Exact dimer ground states of a spin-(1, 1, ½, ½, ½) chain with two dimers and a lone spin per cell

Each cell n ∈ ℤ has spins aₙ, bₙ, cₙ, dₙ and fₙ of lengths 1, 1, ½, ½ and ½ (ħ = 1), in that order. With Tₙ = aₙ + bₙ and Uₙ = cₙ + dₙ,

H = D + λV, D = Σₙ [0.5 Tₙ² + 0.5 Uₙ²], V = Σₙ [bₙ·Uₙ − fₙ·Uₙ + aₙ₊₁·Uₙ − bₙ₊₁·Uₙ].

Singlets on these dimers have energy 0. Bracket the range −λ₋ ≤ λ ≤ λ₊ in which no state is lower.

Bounds are rounded outwards (lower ones down, upper ones up), but values after ≈ are rounded to the nearest. Percentages come from the printed bounds.

If C is a spin, or a sum of spins, outside a dimer of total spin T, and has length at most ℓ, then −r T²/2 ≤ C·T ≤ ℓ T²/2, with r = 1 for ℓ = ½ and ℓ + 1 otherwise, the triplet being the worst case. H ≥ 0 as long as each dimer's term in D pays for its terms in λV.

For λ > 0, the terms of V, grouped by dimer, obey (bₙ + aₙ₊₁)·Uₙ − (fₙ + bₙ₊₁)·Uₙ ≥ −(3 + 3/2) Uₙ²/2, so λ₊ ≥ 2/9. H is also the sum of the translates of

0.25 T₁² + 0.25 T₂² + 0.5 U₁² + λ[b₁·U₁ − f₁·U₁ + a₂·U₁ − b₂·U₁],

which on a₁…b₂ first turns negative at |λ| = 0.4374 for total spin ½, 0.3501 for 3/2, 0.5443 for 5/2 and 0.9009 for 7/2 (and no sooner for any other), so λ₊ ≥ 0.35.

Any state with ⟨λV⟩ < 0 wins once |λ| > ⟨D⟩/|⟨V⟩|. Trial states that gained little or nothing are left out. As a product state that repeats every two cells, couple d₁ + b₂ (spin 3/2) with a₂ to total spin ½, pointing down, so that ⟨d₁·a₂⟩ = −5/6, ⟨a₂·b₂⟩ = −5/3, ⟨dᶻ₁⟩ = −5/18, ⟨bᶻ₂⟩ = −5/9 and ⟨aᶻ₂⟩ = 1/3; likewise d₂ + b₃ with a₃, pointing up; point c₂, f₂ up and c₁, f₁ down. Per cell this has ⟨D⟩ = 11/9 and ⟨V⟩ = −421/162, so λ₊ ≤ 198/421 ≈ 0.4703. The best state of a finite run, with singlets and unpolarized lone spins elsewhere, gives λ₊ ≤ 0.4225 on a₁…b₂ (total spin 3/2) and 0.4111 on c₁…b₃ (0). Matrix-product states of bond dimension χ give λ₊ ≤ 1.4203/3.7379 ≤ 0.38 (χ = 4), 1.3556/3.6463 ≤ 0.3718 (χ = 8), 1.3501/3.6419 ≤ 0.3708 (χ = 16) and 1.3501/3.6453 ≤ 0.3704 (χ = 32). The shares printed above for a₁…b₂ are rounded, so its optimized bound below is higher. Sharing each term among its copies in a cluster, equally or optimally, gives these lower bounds on λ₊:

best cluster tried of each length | equal shares | optimized | short of 0.3704 by | time
b₁…b₂ | 0.302 | 0.302 | 18% | 0.03 s
a₁…b₂ | 0.350 | 0.351 | 5.2% | 0.04 s
a₁…c₂ | 0.350 | 0.351 | 5.2% | 0.1 s
a₁…d₂ | 0.236 | 0.3529 | 4.7% | 0.4 s
c₁…b₃ | 0.324 | 0.353 | 4.7% | 2 s

So 0.353 ≤ λ₊ ≤ 0.3704. The lower bound comes from the row c₁…b₃, and the upper from the state with χ = 32, by separate certificates that are not printed.

For λ < 0, the terms of −V, grouped by dimer, obey (fₙ + bₙ₊₁)·Uₙ − (bₙ + aₙ₊₁)·Uₙ ≥ −(5/2 + 2) Uₙ²/2, so λ₋ ≥ 2/9. H is also the sum of the translates of

0.5 T₂² + 0.5 U₁² + λ[b₁·U₁ − f₁·U₁ + a₂·U₁ − b₂·U₁],

which on b₁…b₂ first turns negative at |λ| = 0.5396 for total spin ½, 0.3346 for 3/2, 0.4854 for 5/2 and 1.2386 for 7/2 (and no sooner for any other), so λ₋ ≥ 0.334.

As a product state that repeats every two cells, couple c₁ with f₁ to a singlet, so that ⟨c₁·f₁⟩ = −3/4; likewise d₂ with f₂; couple d₁ + a₂ (spin 3/2) with b₂ to total spin ½, pointing down, so that ⟨d₁·b₂⟩ = −5/6, ⟨a₂·b₂⟩ = −5/3, ⟨dᶻ₁⟩ = −5/18, ⟨aᶻ₂⟩ = −5/9 and ⟨bᶻ₂⟩ = 1/3; likewise c₂ + a₃ with b₃, pointing up. Per cell this has ⟨D⟩ = 13/12 and ⟨V⟩ = 235/108, so λ₋ ≤ 117/235 ≈ 0.4979. Finite runs give λ₋ ≤ 0.4247 on c₁…b₂ (total spin ½), 0.3844 on a₁…b₂ (½) and 0.3831 on c₁…b₃ (0). Matrix-product states give λ₋ ≤ 1.3265/3.5738 ≤ 0.3712 (χ = 4), 1.2818/3.5251 ≤ 0.3637 (χ = 8) and 1.2776/3.5269 ≤ 0.3623 (χ = 16). Clusters give these lower bounds on λ₋:

best cluster tried of each length | equal shares | optimized | short of 0.3623 by | time
b₁…b₂ | 0.334 | 0.334 | 7.8% | 0.03 s
a₁…b₂ | 0.330 | 0.339 | 6.4% | 0.08 s
b₁…d₂ | 0.218 | 0.342 | 5.6% | 0.09 s
c₁…a₃ | 0.346 | 0.346 | 4.5% | 0.2 s
c₁…b₃ | 0.323 | 0.347 | 4.2% | 2 s

So 0.347 ≤ λ₋ ≤ 0.3623. The lower bound comes from the row c₁…b₃, and the upper from the state with χ = 16, by separate certificates that are not printed.